Binary alloy on the AlB₂-type lattice, with V₁, V₂, W and ε_A

The infinite AlB₂-type lattice consists of the integer points (x, y, z) with z even and x − y divisible by 3 (type A), or z odd and x − y not divisible by 3 (type B), with metric R² = 2x² + 2xy + 2y² + z². Each site has an occupation n = 0 or 1, and H = Σ V nᵢnⱼ + Σ W nᵢnⱼnₖ, counting each pair once, with couplings labelled by symmetry class. A solute atom also costs ε_A on type A. A solute atom has n = 1, and a host atom n = 0. W acts on every image of the triangle (0,0,0), (1,0,1), (0,0,2) (2 per site).

class | R² | example | pairs per site
1 | 2 | (1,0,1) to (0,1,1), B–B | 1
2 | 3 | (0,0,0) to (1,0,1), A–B | 4

Bound the least energy per site E₀ at each concentration θ from 0 to 1, for (V₁, V₂, W, ε_A) = (3, 2, 1, 3), (10, 8, −2, 5) and (8, 1, 2, 0).

With spatial averages θ = ⟨n⟩, P = ⟨nᵢnⱼ⟩ and T = ⟨nᵢnⱼnₖ⟩, the energy per site is E = V₁P₁ + 4V₂P₂ + 2WT + (1/3)ε_A θ_A. An inequality that holds in every state of a small cluster can be averaged over all the cluster's symmetry images. That makes it a linear constraint on these moments in any configuration, periodic or not. Below, a, b, c, … are the values on a cluster's sites, in order, and brackets give the classes of their pairs. Coexisting domains of two structures attain the chord between their points (θ, E). Kanamori's method proves a chord to be E₀ by writing E minus the chord as a sum of nonnegative terms. Overall θ = (θ_A + 2θ_B)/3.

For (3, 2, 1, 3), E = θ_A + 3P₁ + 8P₂ + 2T. A search of periodic cells suggests these structures, with moments (θ_A, θ_B, P₁, P₂, T):
I: the pure host; (0, 0, 0, 0, 0); θ = 0, E = 0
II: solute atoms only where x − y ≡ 2 mod 3 (3-site cell, space group P-6m2); (0, 1/2, 0, 0, 0); θ = 1/3, E = 0
III: host atoms on type A and solute atoms on type B; (0, 1, 1, 0, 0); θ = 2/3, E = 3
IV: host atoms only where z ≡ 0 mod 4 (6-site cell, space group P6/mmm); (1/2, 1, 1, 1/2, 0); θ = 5/6, E = 15/2
V: the pure solute; (1, 1, 1, 1, 1); θ = 1, E = 14

Chord I–II is exact, as E = θ_A + 3P₁ + 8P₂ + 2T ≥ 0.
On the triangle a (0,0,0), b (1,0,1), c (0,1,1) [types ABB; bc in class 1; ab, ac in 2], the integer N = a+b+c has ⟨N⟩ = θ_A + 2θ_B and ⟨N²⟩ = θ_A + 2θ_B + 2P₁ + 4P₂, so (N−1)(N−2) ≥ 0 gives L₁ = 1 − θ_A − 2θ_B + P₁ + 2P₂ ≥ 0.
Chord II–III is exact, as E − (9θ − 3) = 3L₁ + θ_A + 2P₂ + 2T ≥ 0.
On (0,0,0), (1,0,1) [types AB; in class 2], L₂ = ⟨(1−a)(1−b)⟩ = 1 − θ_A − θ_B + P₂ ≥ 0.
On (1,0,1), (0,1,1) [types BB; in class 1], L₃ = ⟨(1−a)(1−b)⟩ = 1 − 2θ_B + P₁ ≥ 0.
Chord III–IV is exact, as E − (27θ − 15) = 8L₂ + 3L₃ + 4(1 − θ_B) + 2T ≥ 0.
On the triangle a (0,0,0), b (1,0,1), c (0,0,2) [types ABA; ab, bc in class 2; abc in T], L₄ = ⟨b(1−a)(1−c)⟩ = θ_B − 2P₂ + T ≥ 0.
Chord IV–V is exact, as E − (39θ − 25) = 12L₂ + 3L₃ + 2L₄ + 10(1 − θ_B) ≥ 0.

The formation energies E − 14θ are −14/3 (II), −19/3 (III) and −25/6 (IV). A linear program at fixed θ also bounds E₀, starting from the range that the one-site moments leave each term alone (Fréchet's inequalities). At the θ of II, III and IV these already give E₀ ≥ 0, 3 and 15/2, which they attain. The L add nothing there.

For (10, 8, −2, 5), E = (5/3)θ_A + 10P₁ + 32P₂ − 4T. The candidates are:
I: θ = 0, E = 0
II: θ = 1/3, E = 0
III: θ = 2/3, E = 10
V: θ = 1, E = 119/3

On the sites of L₄, ⟨ab(1−c) + bc(1−a)⟩ = 2P₂ − 2T, so L₅ = P₂ − T ≥ 0.
Chord I–II is exact, as E = 4L₅ + (5/3)θ_A + 10P₁ + 28P₂ ≥ 0.
Chord II–III is exact, as E − (30θ − 10) = 10L₁ + 4L₅ + (5/3)θ_A + 8P₂ ≥ 0.
Chord III–V is exact, as E − (89θ − 148/3) = 28L₂ + 10L₃ + 4L₅ + (34/3)(1 − θ_B) ≥ 0.
The formation energies E − (119/3)θ are −119/9 (II) and −148/9 (III).

For (8, 1, 2, 0), E = 8P₁ + 4P₂ + 4T. The candidates are:
I: θ = 0, E = 0
II: θ = 1/3, E = 0
VI: solute atoms only where 4x − 4y + 3z ≡ 0, 1, 11 mod 12 (6-site cell, space group P-3m1); (1/2, 1/2, 0, 1/4, 0); θ = 1/2, E = 1
VII: host atoms only where x − y ≡ 2 mod 3 (3-site cell, space group P-6m2); (1, 1/2, 0, 1/2, 1/2); θ = 2/3, E = 4
V: θ = 1, E = 16

Chord I–II is exact, as E = 8P₁ + 4P₂ + 4T ≥ 0.
Chord II–VI is exact, as E − (6θ − 2) = 2L₁ + 6P₁ + 4T ≥ 0.
Chord VI–VII is exact, as E − (18θ − 8) = 6L₁ + 2L₃ + 4L₄ ≥ 0.
Chord VII–V is exact, as E − (36θ − 20) = 12L₂ + 8L₃ + 4L₄ ≥ 0.
The formation energies E − 16θ are −16/3 (II), −7 (VI) and −20/3 (VII).

The searches whose results were kept took 0.7 s.